Bounds on LiH₆⁷⁺ (regular heptagon, R = 1.5 bohr) carried over from other molecules

Two electrons move in the continuum around fixed nuclei: Li, H(1), H(2), H(3), H(4), H(5) and H(6) go round a regular heptagon of side R, where R = 1.5. In atomic units Ĥ = h₁ + h₂ + 1/r₁₂, with h = −∇²/2 − 3/r_Li − 1/r_H(1) − 1/r_H(2) − 1/r_H(3) − 1/r_H(4) − 1/r_H(5) − 1/r_H(6). Energies omit the nuclear repulsion, 5·1/1.5 + 2·3/1.5 + 5·1/2.703 + 2·3/2.703 + 5·1/3.37 + 2·3/3.37 ≈ 14.667. The point group is C2v, with Li at (0, 0, 1.34), H(1) at (0, 1.35, 0.69), H(2) at (0, 1.69, −0.77) and H(3) at (0, 0.75, −1.94) and the others placed by symmetry. How well do certified results for other charges and sizes bound the energy E of its lowest singlet and triplet, with no new integral?

Bounds are rounded outwards (lower ones down, upper ones up), with L/κ and its weighted sum rounded down and the cost of missing charge up. Percentages come from the printed numbers.

Let another molecule have the certified lower bound L, and fit on some of these centres when enlarged κ times. Scaling gives κT − ΣZ/r + 1/r₁₂ ≥ L/κ with its charges Z, where T is the kinetic energy. Averaging over equivalent placings shares those charges out. From a library of solved molecules of comparable charge and size, a linear program picks some, with weights w that use no more repulsion than Ĥ has (Σw ≤ 1), and leave a share t = 1 − Σwκ ≥ 0 of T. If charges totalling z are missing once w is rounded down, they and tT are bounded like a hydrogenic atom, which costs z²/t for singlets and 5z²/(8t) for triplets. Then E is at least Σ wL/κ less that cost. Each row names a molecule, its charges and the centres that it is put on, and κ is the first two centres' distance here over that in the molecule (rounded up if irrational). The linear program is run with molecules of up to two, six and then seven centres, and a run is left out if it closes under a tenth of the remaining gap to the direct upper bound below.

singlets of diatomics | L | κ | Z at Li | Z at H(1) | Z at H(2) | Z at H(3) | L/κ | w
Li₂⁴⁺ (3, 3) on Li, H(1) | −10.670 | 1.5/3 = 0.5 | 3 | 1.5 | 0 | 0 | −21.340 | 0.415
Li₂⁴⁺ (3, 3) on H(3), H(4) | −10.670 | 1.5/3 = 0.5 | 0 | 0 | 0 | 3 | −21.340 | 0.166
N₂¹²⁺ (7, 7) on Li, H(2) | −57.682 | 2.702907/1.5 ≈ 1.80194 | 7 | 0 | 3.5 | 0 | −32.012 | 0.25
N₂¹²⁺ (7, 7) on H(1), H(3) | −57.682 | 2.702907/1.5 ≈ 1.80194 | 0 | 3.5 | 0 | 3.5 | −32.012 | 0.107
N₂¹²⁺ (7, 7) on H(2), H(4) | −57.682 | 2.702907/1.5 ≈ 1.80194 | 0 | 0 | 3.5 | 3.5 | −32.012 | 0.035
weighted sum |  | 0.99686048 | 2.995 | 0.997 | 0.9975 | 0.995 | −24.9473 | 0.973

With z = 0.005 + 2·0.003 + 2·0.0025 + 2·0.005 and t = 0.00313952, E ≥ −24.9473 − 0.2154 = −25.1627.

singlets of up to seven centres | L | κ | Z at Li | Z at H(1) | Z at H(2) | Z at H(3) | L/κ | w
BeLi⁵⁺ (4, 3) on Li, H(2) | −16.063 | 2.702907/2.5 ≈ 1.08117 | 4 | 0 | 1.5 | 0 | −14.858 | 0.069
NB¹⁰⁺ (7, 5) on Li, H(2) | −52.809 | 2.702907/1.25 ≈ 2.16233 | 7 | 0 | 2.5 | 0 | −24.423 | 0.045
N₂¹²⁺ (7, 7) on Li, H(1) | −65.942 | 1.5/0.8 = 1.875 | 7 | 3.5 | 0 | 0 | −35.170 | 0.105
N₂¹²⁺ (7, 7) on Li, H(2) | −57.682 | 2.702907/1.5 ≈ 1.80194 | 7 | 0 | 3.5 | 0 | −32.012 | 0.042
N₂¹²⁺ (7, 7) on Li, H(3) | −57.682 | 3.370469/1.5 ≈ 2.24698 | 7 | 0 | 0 | 3.5 | −25.671 | 0.105
H₇⁵⁺ (1, 1, 1, 1, 1, 1, 1) on Li, H(1), H(2), H(3), H(4), H(5), H(6) | −3.789 | 1.5/3 = 0.5 | 1 | 1 | 1 | 1 | −7.578 | 0.632
weighted sum |  | 0.99639496 | 2.987 | 0.9995 | 0.995 | 0.9995 | −14.6464 | 0.998

With z = 0.013 + 2·0.0005 + 2·0.005 + 2·0.0005 and t = 0.00360504, E ≥ −14.6464 − 0.1734 = −14.8198. From above, the library's best singlet trial function for this shape, that of H₇⁵⁺ (1, 1, 1, 1, 1, 1, 1) on Li, H(1), H(2), H(3), H(4), H(5), H(6), with κ = 0.75, has T ≤ 1.010, 1/r₁₂ ≤ 0.337 and Σ1/r ≥ 0.941 at Li/H(1)/H(2)/H(3)/H(4)/H(5)/H(6), so E ≤ 1.010/0.75² + (0.337 − 9·0.941)/0.75 ≤ −9.047.

triplets of diatomics | L | κ | Z at Li | Z at H(1) | Z at H(2) | Z at H(3) | L/κ | w
Li₂⁴⁺ (3, 3) on Li, H(1) | −10.670 | 1.5/3 = 0.5 | 3 | 1.5 | 0 | 0 | −21.340 | 0.374
Li₂⁴⁺ (3, 3) on H(2), H(3) | −10.670 | 1.5/3 = 0.5 | 0 | 0 | 1.5 | 1.5 | −21.340 | 0.04
Li₂⁴⁺ (3, 3) on H(3), H(4) | −10.670 | 1.5/3 = 0.5 | 0 | 0 | 0 | 3 | −21.340 | 0.166
N₂¹²⁺ (7, 7) on Li, H(2) | −57.681 | 2.702907/1.5 ≈ 1.80194 | 7 | 0 | 3.5 | 0 | −32.011 | 0.268
N₂¹²⁺ (7, 7) on H(1), H(3) | −57.681 | 2.702907/1.5 ≈ 1.80194 | 0 | 3.5 | 0 | 3.5 | −32.011 | 0.125
weighted sum |  | 0.99816242 | 2.998 | 0.9985 | 0.998 | 0.9955 | −24.9576 | 0.973

With z = 0.002 + 2·0.0015 + 2·0.002 + 2·0.0045 and t = 0.00183758, E ≥ −24.9576 − 0.1102 = −25.0678.

triplets of up to seven centres | L | κ | Z at Li | Z at H(1) | Z at H(2) | Z at H(3) | L/κ | w
H₇⁵⁺ (1, 1, 1, 1, 1, 1, 1) on Li, H(1), H(2), H(3), H(4), H(5), H(6) | −3.748 | 1.5/3 = 0.5 | 1 | 1 | 1 | 1 | −7.496 | 1
weighted sum |  | 0.5 | 1 | 1 | 1 | 1 | −7.4960 | 1

With z = 2 and t = 0.5, E ≥ −7.4960 − 5.0000 = −12.4960. From above, the library's best triplet trial function for this shape, that of H₇⁵⁺ (1, 1, 1, 1, 1, 1, 1) on Li, H(1), H(2), H(3), H(4), H(5), H(6), with κ = 0.75, has T ≤ 1.238, 1/r₁₂ ≤ 0.286 and Σ1/r ≥ 0.947 at Li/H(1)/H(2)/H(3)/H(4)/H(5)/H(6), so E ≤ 1.238/0.75² + (0.286 − 9·0.947)/0.75 ≤ −8.781.

Solving this system directly shows the losses. In brackets is each bound's distance from the direct upper bound, relative to the ionization energy (the ion's ground energy, from a separate trial function, less this level's upper bound: −7.185 + 12.676 = 5.491 for ¹A₁, −7.185 + 11.103 = 3.918 for ³A₁):

spin | direct enclosure | direct, without electron repulsion | carried lower bounds | carried upper bound
singlet | [−12.6768153, −12.6767941] | −14.388 (31%) | −25.1627 (227%), −14.8198 (39%) | −9.047 (66%)
triplet | [−11.104008, −11.103205] | −11.640 (14%) | −25.0678 (356%), −12.4960 (36%) | −8.781 (59%)